Boundary terms in a cluster bound for the two-orbital Kanamori model on the chain at n = 2

Spin-½ electrons move on an infinite one-dimensional lattice. Each site i also has a second orbital, labelled i′. The bonds are j–(j+1). Each site has two bonds.

  H = Σ_bonds [−t T_ij − t′ T_i′j′] + Σ_sites [(U/2) q_i² + (U₂/2) q_i′² + ε′ q_i′ + U′ q_i q_i′ − J_H(2 S_i·S_i′ + (1/2) q_i q_i′ − P_ii′)],

with T_ij = Σ_σ (c†_iσ c_jσ + h.c.), q_i = n_i − 1, S_i the spin at i and P_ij = c†_i↑ c†_i↓ c_j↓ c_j↑ + h.c. Here t = 1, t′ = 1, U = 8, U₂ = 8, ε′ = 1, U′ = 4 and J_H = 2. There are n = 2 electrons per site, and e is the ground-state energy per site.

Take 3 consecutive sites, numbered 1 to 3. Which equalities between the means of equivalent operators raise its lower bound on e most, starting from equal weights?

Bounds are rounded outwards (lower ones down, upper ones up). Gaps and percentages come from the printed numbers.

Averaging a ground state over the lattice's symmetries keeps its energy and gives equivalent terms equal means. So if a cluster operator h has the same total coefficient, for each type of term, as one cell of H − μ Σ (q_i + q_i′), then e = ⟨h⟩, which is at least the lowest level λ of h over all sectors of particle number and Sᶻ. Each bound has its own best μ, and a cluster's means refer to a mixture of the lowest states of h with the right density. The cluster has the bonds 12 23. Equal weights give
  h = −0.5(T_12 + T_1′2′ + T_23 + T_2′3′) + (4/3)(q_1² + q_1′² + q_2² + q_2′² + q_3² + q_3′²) + (q_1 q_1′ + q_2 q_2′ + q_3 q_3′) − (4/3)(S_1·S_1′ + S_2·S_2′ + S_3·S_3′) + (2/3)(P_11′ + P_22′ + P_33′) + (1/3)(q_1′ + q_2′ + q_3′) − μ[(1/3)(q_1 + q_1′ + q_2 + q_2′ + q_3 + q_3′)],
and e ≥ −1.7380 at μ ≈ 0.00. The largest sector has 400 states. Some of the means that should agree are (uncertified)
  q_1² 0.055, q_2² 0.103;
  q_1′² 0.055, q_2′² 0.103;
  S_1·S_1′ 0.221, S_2·S_2′ 0.194.

Upper bounds come from trial states. Uncorrelated sites, filled at random so as to minimize just the on-site terms, have energy −1. A Hartree–Fock state in a doubled cell (local spins up to 0.48 per orbital, hardly any net spin) gives e ≤ −1.3960. Matrix-product states of bond dimension 16, 40 and 100 give e ≤ −1.4577, −1.4728 and −1.4753. A gap is the distance from a lower bound to −1.4753, relative to the energy −1 + 1.4753 = 0.4753 gained over the uncorrelated sites.

If operators F and G are equivalent in the lattice, a multiple of F − G may be added to h, and the best one forces ⟨F⟩ = ⟨G⟩. Below, operators are averaged over the permutations generated by (1 3). We write X_ij = Σ_σ (c†_iσ c_jσ + h.c.)(n_i,−σ − ½). For the five types of operator whose means disagree most, among simple ones on up to three orbitals, imposing just the most violated relation gives
  q_2² − q_1², with mean 0.048: e ≥ −1.6573;
  q_2′² − q_1′², with mean 0.048: e ≥ −1.6573;
  q_2′² T_12 − q_1′² T_12, with mean 0.035: e ≥ −1.7113;
  q_2² T_1′2′ − q_1² T_1′2′, with mean 0.035: e ≥ −1.7113;
  S_1·S_1′ − S_2·S_2′, with mean 0.027: e ≥ −1.6740.
Each step below makes such trials and keeps the best, reoptimizing all coefficients.
step | F | G | ⟨F⟩, ⟨G⟩ before | both after | lower bound | its rise as a share of the starting gap
1 | q_2² | q_1² | 0.103, 0.055 | 0.065 | −1.6573 | 31%
2 | q_1′² S_1·S_2 | q_2′² S_1·S_2 | −0.022, −0.039 | −0.030 | −1.6162 | 16%
3 | S_1·S_1′ | S_2·S_2′ | 0.218, 0.202 | 0.213 | −1.5868 | 11%
4 | q_1′² S_1·S_2′ | q_2′² S_1′·S_2 | −0.00003, −0.015 | −0.004 | −1.5751 | 4.5%
5 | q_2 q_2′ | q_1 q_1′ | −0.004, −0.017 | −0.005 | −1.5702 | 1.9%
6 | q_2′² | q_1′² | 0.072, 0.054 | 0.062 | −1.5567 | 5.1%
7 | q_1 | q_2 | 0.010, 0.0002 | 0.005 | −1.5560 | 0.3%
8 | X_21 | X_12 | 0.012, −0.008 | 0.0003 | −1.5547 | 0.5%
9 | q_1² S_1′·S_2 | q_2² S_1·S_2′ | −0.002, −0.007 | −0.005 | −1.5514 | 1.3%
10 | q_1² S_1′·S_2′ | q_2² S_1′·S_2′ | −0.023, −0.026 | −0.025 | −1.5498 | 0.6%
11 | q_2′² T_12 | q_1′² T_12 | 0.052, 0.048 | 0.050 | −1.5496 | 0.1%
12 | q_2 T_1′2′ | q_1 T_1′2′ | 0.003, −0.001 | 0.001 | −1.5494 | 0.1%

At step 3 the largest mismatch, 0.020 between q_2′² and q_1′², would have gained 0.0057, against 0.0294 for the one kept. Steps 2, 4, 8, 9, 10, 11 and 12 bring in operators that h did not contain. Rounded to three decimals, the final certificate, at μ = 1, adds to h
  1.707(q_2² − q_1²) + 1.009(q_1′² S_1·S_2 − q_2′² S_1·S_2) + 2.128(S_1·S_1′ − S_2·S_2′) + 1.372(q_1′² S_1·S_2′ − q_2′² S_1′·S_2) + 1.773(q_2 q_2′ − q_1 q_1′) + 1.559(q_2′² − q_1′²) + 0.751(q_1 − q_2) + 0.239(X_21 − X_12) + 1.219(q_1² S_1′·S_2 − q_2² S_1·S_2′) + 0.968(q_1² S_1′·S_2′ − q_2² S_1′·S_2′) + 0.168(q_2′² T_12 − q_1′² T_12) + 0.067(q_2 T_1′2′ − q_1 T_1′2′).
With 0, 1, 2, … electrons the lowest levels are about 12.00, 5.02, 1.06, −0.29, −1.45, −1.524, −1.550, −1.525, −1.45, −0.32, 1.08, 4.24, 10.00. The proved minimum gives e ≥ −1.5497. A separate certificate, not shown, has less rounded coefficients, and its own minimum over all particle numbers gives −1.5494.

Optimizing the weights of H's terms imposes 7 relations and gives −1.5594. Whole families (on any orbitals, primed or not), with Y_ij = Σ_σ (c†_iσ c_jσ + h.c.)(n_i,−σ − n_j,−σ)², S_ij = ½ c†_i σ c_j + h.c. (σ being the Pauli matrices) and R_kij = c†_k↑ c†_k↓ (c_i↓ c_j↑ + c_j↓ c_i↑) + h.c., add to that:
family | more relations | lower bound | share of that gap closed
+ q_k² S_i·S_j | 6 | −1.5522 | 8.6%
+ q_k² T_ij | 6 | −1.5589 | 0.6%
+ q_i q_j² | 6 | −1.5590 | 0.5%
+ X_ij | 6 | −1.5591 | 0.4%
+ q_k S_i·S_j | 6 | −1.5591 | 0.4%
+ S_k·S_ij | 6 | −1.5592 | 0.2%
+ q_i² q_j² | 2 | −1.5592 | 0.2%
+ the families on up to two orbitals together | 21 | −1.5589 | 0.6%
+ the families on up to three orbitals together | 59 | −1.5478 | 14%
The single families' largest mismatches at the optimized weights are q_1² S_1′·S_2 −0.002 against q_2² S_1·S_2′ −0.007; q_2² T_1′2′ 0.049 against q_1² T_1′2′ 0.046; q_1′ q_2′² 0.001 against q_2′ q_1′² −0.001; X_21 0.004 against X_12 −0.003; q_1 S_1′·S_2′ −0.0001 against q_2 S_1′·S_2′ −0.001; S_2·S_1′2′ 0.002 against S_1·S_1′2′ −0.001; q_1² q_1′² 0.009 against q_2² q_2′² 0.008.
The families R_kij, q_k T_ij, q_k q_i q_j, T_ij, q_i q_j, S_i·S_j, P_ij and Y_ij, with 21 relations in all, gain next to nothing alone and have no row. The last row took 3 s from a warm start, and the twelve chosen relations reach 99.2% of its gain over their starting point.

The gap 0.0725 of the best bound splits among the terms of H by the difference of their uncertified means:
term | coefficient per site | mean in the bound | in the best trial state | part of the gap
q_i² | 4 | 0.06156 | 0.04673 | −0.059
q_i′² | 4 | 0.06156 | 0.04673 | −0.059
q_i q_i′ | 3 | −0.00448 | −0.00179 | 0.008
S_i·S_i′ | −4 | 0.21676 | 0.22562 | −0.035
P_ii′ | 2 | −0.00321 | −0.00118 | 0.004
q_i′ | 1 | −0.00026 | −0.00006 | 0.0002
T_ij | −1 | 0.57652 | 0.46947 | 0.107
T_i′j′ | −1 | 0.57652 | 0.46947 | 0.107

Result: −1.5478 ≤ e ≤ −1.4753, a gap of 15%. The lower bound comes from adding the families on up to three orbitals together, by a separate certificate that is not shown. The best mean-field energy found, −1.3960, is too high by 0.0793 to 0.1518.